Bose–Hubbard model on the Shastry–Sutherland lattice at filling 2

Each site of the infinite Shastry–Sutherland lattice (a square lattice with orthogonal diagonals in every second square) holds any number of bosons, n = b†b. A site has 4 square bonds and 1 diagonal bond.
H = −Σ_square K_ij − 2 Σ_diagonal K_ij + Σ u_i, with K_ij = b_i†b_j + h.c. and u = 15n(n − 1).
Bound e, the lowest energy per site at mean density ⟨n⟩ = 2.

Bounds and percentage ranges are rounded outwards (lower ends down, upper ends up). Gaps and other percentages come from the printed numbers.

Anderson's bound writes H as a sum of overlapping cluster Hamiltonians h, each at least its lowest level. A chemical potential handles the density: replacing u by v = u − 33n shifts e by −66. Each h conserves N = Σ n, so small N can be diagonalized (levels at or near the minimum are rounded down, to certified floors). For the tail of large N, h is bounded by a sum of one-site floors, since ±K_ij ≤ n_i + n_j.
A square bond has h = −K₁₂ + (1/6)(v₁ + v₂). On |2, 2⟩, |3, 1⟩, |4, 0⟩ (symmetrized) it is [−12, −2√3, 0; −2√3, −7, −2; 0, −2, 8]. For N = 0…4 the lowest levels are 0, −6.5, −11.702, −13.745, −13.8107. For whole n the floor is 2.5n² − 9n ≥ 3n − 14 on each end, so h ≥ 3N − 28, which is at least −13 from N = 5 on.
A diagonal bond has 2 times the h of a square bond.
So e ≥ 66 + 2 × (−13.8107) + 1/2 × (−27.6214) ≥ 24.567.

For the star of bonds around a site, let h be 0.62u − 25.6n at the centre, plus the mean of 0.24u − 9n − 2K over its 4 square neighbours, plus 0.14u − 5.6n − K for its diagonal neighbour. For N = 0…15 the lowest levels are 0, −25.692, −33.769, −39.388, −42.321, −44.964, −47.362, −49.489, −51.176, −52.307, −53.08, −53.529, −53.6111, −53.171, −52.317, −51.103, and none is below −49.521 from there to N = 18. For whole n the floor is 9.3n² − 37.9n ≥ 3n − 44.6 on the centre, 0.9n² − 3.65n ≥ 3n − 12.2 on each of 4 tips and 2.1n² − 8.7n ≥ 3n − 16.2 on one tip, so h ≥ 3N − 109.6, which is at least −52.6 from N = 19 on. The stars add up to H with u replaced by u − 40.2n, so e ≥ 80.4 − 53.6111 ≥ 26.788.

Trial states bound e from above. The best Gutzwiller product of one-site states that was found has probabilities P(0), P(1), … ≈ 0.001, 0.144, 0.712, 0.139, 0.004, <0.001, … with |⟨b⟩| = 1.06. From its unrounded amplitudes, on-site energy 34.5754 and hopping −6.7375 give e ≤ 27.838. Products of clusters of 2 sites, holding all the diagonal bonds, give 27.661. Those of 4 sites, holding 1/4 of the square bonds and all the diagonal bonds, give 27.599.

In the table, a cluster's bonds first have equal weights within a class, each with its share of its ends. Then each u, n and bond gets its own weight. The chemical potential is optimized for every entry. Sectors up to the listed N (lower for a row's smaller clusters) are certified one by one, on symmetric states, which hold the lowest level by Perron–Frobenius. A star's rim is the bonds among its tips. Gaps from the reweighted bounds to 27.599 are relative to T = 6.79, the size of the hopping energy in the cluster product.
clusters | sites | N ≤ | states in the largest sector | e ≥ (equal) | e ≥ (reweighted) | gap | seconds
bonds | 2, 2 | 24 | 13 | 24.567 | 24.567 | 45% | 0.1
triangles | 3 | 9 | 30 | 25.743 | 25.743 | 27% | 0.06
4-rings + diagonal bonds | 4, 2 | 12 | 72 | 25.605 | 25.607 | 29% | 0.09
two triangles on one bond | 4 | 12 | 140 | 26.241 | 26.294 | 19% | 0.1
stars | 6 | 21 | 4801 | 26.720 | 26.792 | 12% | 2
stars with their rims | 6 | 17 | 8316 | 26.592 | 26.800 | 12% | 3

Once averaged over the lattice's symmetries, a state has the same ⟨n⟩, ⟨u⟩ and ⟨K⟩ throughout each class, and reweighting exploits that. The optimum of the equally weighted stars with their rims has these uncertified averages:
part | averages | its best share of the class's u or K
α: 1 site of degree 5 | ⟨n⟩ = 2.00, ⟨u⟩ = 34.02 | 0.58
β: 2 sites of degree 2 | ⟨n⟩ = 2.00, ⟨u⟩ = 33.17 | 0.11
γ: 2 sites of degree 2 | ⟨n⟩ = 2.00, ⟨u⟩ = 33.56 | 0.19
δ: 1 site of degree 3 | ⟨n⟩ = 2.00, ⟨u⟩ = 33.94 | 0.12
2 square bonds α–β | ⟨K⟩ = 2.28 | 0.47
2 square bonds α–γ | ⟨K⟩ = 2.17 | 0.53
1 diagonal bond α–δ | ⟨K⟩ = 2.40 | 0.87
2 square bonds β–δ | ⟨K⟩ = 2.42 | <0.01
1 diagonal bond γ–γ | ⟨K⟩ = 2.64 | 0.13
After reweighting, ⟨u⟩ = 33.93 on sites, ⟨K⟩ = 2.32 to 2.35 on square bonds and ⟨K⟩ = 2.48 on diagonal bonds. Leaving the weights of n, of u or of the bonds unoptimized gives 26.642, 26.621 or 26.617. With all weights free, also making equivalent sites agree on every P(n) up to n = 5 adds nothing visible. At the reweighted optimum (26.800) the 6-site cluster has N = 12, and P(n) ≈ 0.001, 0.125, 0.750, 0.121, 0.003, <0.001, … on a site of degree 5, against 0.001, 0.138, 0.723, 0.134, 0.004, <0.001, … in the cluster product. Thus 26.800 ≤ e ≤ 27.599, and the Gutzwiller bound is too high by 3.5% to 16% of T.

With the hopping scaled by s, using reweighted stars:
s | e ≥ | Gutzwiller e ≤ | its largest |⟨b⟩|
1/4 | 29.879 | 30.000 | 0
1/2 | 29.398 | 30.000 | 0
3/4 | 28.366 | 29.309 | 0.89
5/4 | 24.863 | 26.012 | 1.14
3/2 | 22.723 | 23.978 | 1.19
2 | 18.075 | 19.529 | 1.24
As e is concave in s, the true hopping energy at s = 1 is at least (18.075 − 27.599)/1 = −9.524 and at most (27.599 − 29.398)/0.5 = −3.598.